Moment bounds for a square of two-orbital ions with seven electrons

The cluster has eight orbitals and seven electrons, with model parameters in eV:
- ions A, B, C and D: orbitals a and b at ε = 0, with a raised by 0.3; U = 2, J = 0.3
Each atom has Σ εᵢnᵢ + U Σ nᵢ↑nᵢ↓, plus Kanamori's (U − 5J/2)nᵢnⱼ − 2J Sᵢ·Sⱼ + J(c†ᵢ↑c†ᵢ↓cⱼ↓cⱼ↑ + h.c.) for each pair of its orbitals. The hopping −t Σσ (c†ᵢσ cⱼσ + h.c.) has t = 1.4 for A(a)–B(a), B(a)–C(a), C(a)–D(a) and A(a)–D(a).

E(S) is this finite model's lowest energy with total spin S, measured from 4.2 eV, the rounded minimum without hopping. Do high-degree operators on single atoms or bilinears between atoms give the better lower bound?

Bounds are rounded outwards (lower ones down, upper ones up, after a tiny safety margin that can shift even round values). Gaps and percentages come from the printed numbers, and those marked ≤ are rounded up.

Writing n(s) for n electrons with spin s, the interacting atoms have these lowest energies at and near their fillings:
- A, B, C and D: 0(0) at 0; 1(1/2) at 0; 2(0) at 1.876; 2(1) at 1.4; 3(1/2) at 4.8

Without hopping, a lowest state has 1(1/2) on A, 2(1) on B, 2(1) on C and 2(1) on D, at 1.4 + 1.4 + 1.4. With it, numerical eigenvectors give E(1/2) ≤ −4.5089, E(3/2) ≤ −4.5033, E(5/2) ≤ −4.4742 and E(7/2) ≤ −2.7999. For certified lower bounds we minimize ⟨H⟩ over symmetric moments that make ⟨X†Y⟩ positive semidefinite for X and Y in one list for the whole cluster, in a state annihilated by Σnᵢ − 7, by the total Sᶻ − S and S⁺, and by operators that lead to an impossible sector. The list always has 1, c, c† and the bilinears within each atom.

One route adds the bilinears between atoms, which gives the D, Q and G conditions. The other makes each interacting atom's density matrix positive, and adds the spin-½ parts of its cubic operators c†cc and quintic ones c†c†ccc, with adjoints, in which just one orbital, a hopping one, appears an odd number of times. For example, with A's orbitals numbered in order, the commutator of c₁↑ with that atom's energy is 0.3c₁↑ + 2n₁↓c₁↑ + 1.1n₂↑c₁↑ + 1.4n₂↓c₁↑ − 0.3S⁻₂c₁↓ + 0.3c†₁↓c₂↓c₂↑. Spin dressing adds Sᶻc↑ + S⁻c↓, with an ion's spin and another atom's hopping electron.

constraints | moments for each S | seconds | E(1/2) ≥ | E(3/2) ≥ | E(5/2) ≥ | gap/|E(1/2)|
atomic density matrices | 53, 53, 53 | 0.2 | −5.601 | −5.601 | −5.332 | 24%
those + cubic | 109, 109, 109 | 0.3 | −5.010 | −4.972 | −4.654 | 11%
those + cubic + quintic | 229, 229, 229 | 0.7 | −5.000 | −4.954 | −4.653 | 11%
DQG | 101, 101, 101 | 0.6 | −4.721 | −4.662 | −4.4797 | 4.7%
DQG + atomic density matrices | 106, 106, 106 | 0.7 | −4.715 | −4.649 | −4.4792 | 4.6%
both routes | 266, 266, 266 | 1.6 | −4.645 | −4.608 | −4.4753 | 3.0%
both + spin dressing | 370, 370, 370 | 3.1 | −4.5668 | −4.5400 | −4.4752 | 1.3%

For the doublet, which hopping takes down to −4.51 eV, the atomic route leaves 2.3 times the gap that DQG does. The trial states put the quartet 5.6 meV above the doublet, but the best bracket on E(3/2) is 36.7 meV wide, so the table doesn't prove that order. These are some uncertified optimal moments for S = 1/2, each rounded on its own, where a hop is Σσ (c†c + h.c.).

mean of | first row | with cubic | DQG | last row | trial state, symmetrized
electrons in A(a) | 0.750 | 0.750 | 0.764 | 0.753 | 0.750
electrons in A(b) | 1.000 | 1.000 | 0.986 | 0.997 | 1.000
spin squared on A | 1.688 | 1.490 | 1.443 | 1.404 | 1.377
hop A(a)–B(a) | 1.000 | 0.988 | 0.945 | 0.958 | 0.965
spin product of A and B | −0.500 | −0.434 | −0.722 | −0.538 | −0.795

Scaling every hopping changes the comparison as follows.

S | factor | E(S) ≤ | with cubic | gap | DQG | gap
1/2 | 0.25 | −0.7468 | −1.013 | 36% | −1.051 | 41%
1/2 | 0.5 | −1.8906 | −2.283 | 21% | −2.172 | 15%
1/2 | 2 | −10.0065 | −10.576 | 5.7% | −10.156 | 1.5%
1/2 | 4 | −21.1535 | −21.760 | 2.9% | −21.267 | 0.54%
3/2 | 0.25 | −0.7805 | −0.999 | 28% | −0.998 | 28%
3/2 | 0.5 | −1.8982 | −2.256 | 19% | −2.104 | 11%
3/2 | 2 | −10.0007 | −10.530 | 5.3% | −10.115 | 1.1%
3/2 | 4 | −21.1499 | −21.710 | 2.6% | −21.2396 | 0.42%
5/2 | 0.25 | −0.7633 | −0.951 | 25% | −0.8322 | 9.0%
5/2 | 0.5 | −1.8543 | −2.104 | 13% | −1.8821 | 1.5%
5/2 | 2 | −9.98582 | −10.0855 | 1.0% | −9.98679 | ≤0.01%
5/2 | 4 | −21.14252 | −21.1936 | 0.24% | −21.14268 | ≤0.01%